A particle in a polyiamond of 39 triangles

·· ·· ·· ·· ▼A ▲B ▼C ▲D ·· ▲E ·· ··
▲F ▼G ▲H ▼I ▲J ▼K ▲L ▼M ▲N ▼O ▲P ▼Q
▼R ▲S ▼T ▲U ▼V ▲W ▼X ▲Y ▼Z ▲a ▼b ▲c
·· ▼d ▲e ▼f ▲g ▼h ▲i ▼j ▲k ▼l ▲m ··

These equilateral triangles of side 1 are joined along their common edges. Bound the lowest eigenvalue λ₁ of the continuum −∇² with hard walls. How much must be known about the higher levels?

Bounds are rounded outwards (lower ones down, upper ones up), and the tabulated levels μ are rounded down and Ritz values up. Gaps come from the printed bounds.

The area is 39√3/4, so Faber–Krahn gives λ₁ ≥ 1.075. Along the three lattice directions, chord lengths ℓ are at most (6, 4, 4) in K, L, M, N, X, Y and Z; (5, 4, 4) in j; (6, 4, 3) in J, O, U, V, W and a. Each chord costs at least π²/ℓ², |∇ψ|² is 2/3 of the three squared derivatives' sum, and no triangle, listed or not, has a smaller Σ1/ℓ² than the first, so λ₁ ≥ (2π²/3)(1/36 + 1/16 + 1/16) ≥ 1.005.

Crouzeix–Raviart functions are linear on each triangle and match only at edge midpoints. Their lowest level μ obeys μu = 16u − 4s, where s sums u over the other edges of an edge's two triangles. By Collatz–Wielandt, the largest s/u for any positive u on the 48 inner edges bounds μ from below:

edge | u | s | s/u ≤
AB | 19 | 23 + 47 = 70 | 3.685
BC | 23 | 19 + 47 + 18 = 84 | 3.653
BK | 47 | 19 + 23 + 59 + 69 = 170 | 3.618
CD | 18 | 23 + 40 = 63 | 3.500
DM | 40 | 18 + 68 + 61 = 147 | 3.675
EO | 23 | 50 + 33 = 83 | 3.609
FG | 6 | 5 + 16 = 21 | 3.500
FR | 5 | 6 + 12 = 18 | 3.600
GH | 16 | 6 + 23 + 29 = 58 | 3.625
HI | 23 | 16 + 29 + 39 = 84 | 3.653
HT | 29 | 16 + 23 + 26 + 41 = 106 | 3.656
IJ | 39 | 23 + 59 + 61 = 143 | 3.667
JK | 59 | 47 + 39 + 61 + 69 = 216 | 3.662
JV | 61 | 39 + 59 + 57 + 69 = 224 | 3.673
KL | 69 | 47 + 59 + 68 + 80 = 254 | 3.682
LM | 68 | 40 + 69 + 80 + 61 = 250 | 3.677
LX | 80 | 69 + 68 + 78 + 79 = 294 | 3.675
MN | 61 | 40 + 68 + 50 + 66 = 224 | 3.673
NO | 50 | 23 + 61 + 66 + 33 = 183 | 3.660
NZ | 66 | 61 + 50 + 72 + 59 = 242 | 3.667
OP | 33 | 23 + 50 + 18 + 30 = 121 | 3.667
PQ | 18 | 33 + 30 = 63 | 3.500
Pb | 30 | 33 + 18 + 40 + 19 = 110 | 3.667
RS | 12 | 5 + 26 + 13 = 44 | 3.667
ST | 26 | 29 + 12 + 13 + 41 = 95 | 3.654
Sd | 13 | 12 + 26 + 9 = 47 | 3.616
TU | 41 | 29 + 26 + 57 + 39 = 151 | 3.683
UV | 57 | 61 + 41 + 39 + 69 = 210 | 3.685
Uf | 39 | 41 + 57 + 20 + 25 = 143 | 3.667
VW | 69 | 61 + 57 + 78 + 58 = 254 | 3.682
WX | 78 | 80 + 69 + 58 + 79 = 286 | 3.667
Wh | 58 | 69 + 78 + 32 + 34 = 213 | 3.673
XY | 79 | 80 + 78 + 72 + 59 = 289 | 3.659
YZ | 72 | 66 + 79 + 59 + 59 = 263 | 3.653
Yj | 59 | 79 + 72 + 34 + 32 = 217 | 3.678
Za | 59 | 66 + 72 + 40 + 38 = 216 | 3.662
ab | 40 | 30 + 59 + 38 + 19 = 146 | 3.650
al | 38 | 59 + 40 + 24 + 17 = 140 | 3.685
bc | 19 | 30 + 40 = 70 | 3.685
de | 9 | 13 + 20 = 33 | 3.667
ef | 20 | 39 + 9 + 25 = 73 | 3.650
fg | 25 | 39 + 20 + 32 = 91 | 3.640
gh | 32 | 58 + 25 + 34 = 117 | 3.657
hi | 34 | 58 + 32 + 34 = 124 | 3.648
ij | 34 | 59 + 34 + 32 = 125 | 3.677
jk | 32 | 59 + 34 + 24 = 117 | 3.657
kl | 24 | 38 + 32 + 17 = 87 | 3.625
lm | 17 | 38 + 24 = 62 | 3.648

So μ ≥ 16 − 4×70/19 = 24/19, from AB, UV, al and bc. Liu's bound 1/λ₁ ≤ 1/μ + (0.1893h)² allows for what such functions miss on triangles of side h. With h = 1 it gives λ₁ ≥ 1.208. From above, take a continuous piecewise linear ψ with these values on the lattice with h = 1/2, where dots lie on the wall:

                 ·   ·   ·   ·   ·       ·
                   ·   2   4   4   ·   ·   ·
     ·   ·   ·   ·   ·   8  10   7   ·   2   ·   ·   ·
   ·   2   4   6   8  12  15  14  11   7   4   1   ·
 ·   2   5   8  12  15  18  19  16  13   8   4   ·
   ·   3   7  11  15  18  19  18  15  11   6   2   ·
     ·   4   8  11  14  15  15  14  11   6   ·   ·   ·
       ·   3   5   7   8   9   8   7   5   2   ·
         ·   ·   ·   ·   ·   ·   ·   ·   ·   ·   ·

With Σψ² = 6146 and Σψψ′ = 16643 over neighbouring pairs, λ₁ ≤ 32(18438 − 16643)/(18438 + 16643) ≤ 1.638. On finer meshes, the same two methods give:

h | edges | μ | lower | upper | gap/upper | time
1/2 | 213 | 1.4527 | 1.434 | 1.628 | 12% | 10 ms
1/4 | 894 | 1.496 | 1.491 | 1.563 | 4.6% | 20 ms
1/8 | 3660 | 1.514 | 1.512 | 1.541 | 1.9% | 50 ms
1/16 | 14808 | 1.52138 | 1.521 | 1.533 | 0.78% | 0.7 s (also bounding λ₂ to λ₅)

The finest mesh also proves λ₂ ≥ ρ = 2.67. For a normalized trial state u of energy Λ < ρ and a field σ with div σ = −Λu, let η² = ∫|σ − ∇u|². Lehmann–Goerisch gives 1/λ₁ ≤ 1/Λ + ρη²/(Λ²(ρ − Λ)).

degree | triangles | η² | lower | upper Λ | gap/upper | time
2 | 156 | 0.02048 | 1.494 | 1.54099 | 3.0% | 10 ms
4 | 156 | 0.0054 | 1.517 | 1.530 | 0.85% | 20 ms
2 | 264, graded | 0.00272 | 1.5226 | 1.5290 | 0.42% | 20 ms
4 | 372, graded | 2.523×10⁻⁵ | 1.526596 | 1.52665586 | 0.0039% | 50 ms

Keep degree 4 without grading, whose lowest Ritz values are 1.5300, 2.683, 4.085 and 4.771. With n states, ρ must bound level n + 1 and exceed the n-th of these.

n | source of ρ | ρ | λ₁ ≥ | gap/1.5300
1 | two equal discs (Krahn–Szegő) | 2.15 | 1.511 | 1.2%
1 | h = 1/2 | 2.50 | 1.516 | 0.92%
1 | h = 1/4 | 2.62 | 1.517 | 0.85%
1 | h = 1/16 | 2.67 | 1.517 | 0.85%
2 | h = 1/16 | 4.06 | 1.5213 | 0.57%
4 | h = 1/16 | 6.21 | 1.5227 | 0.48%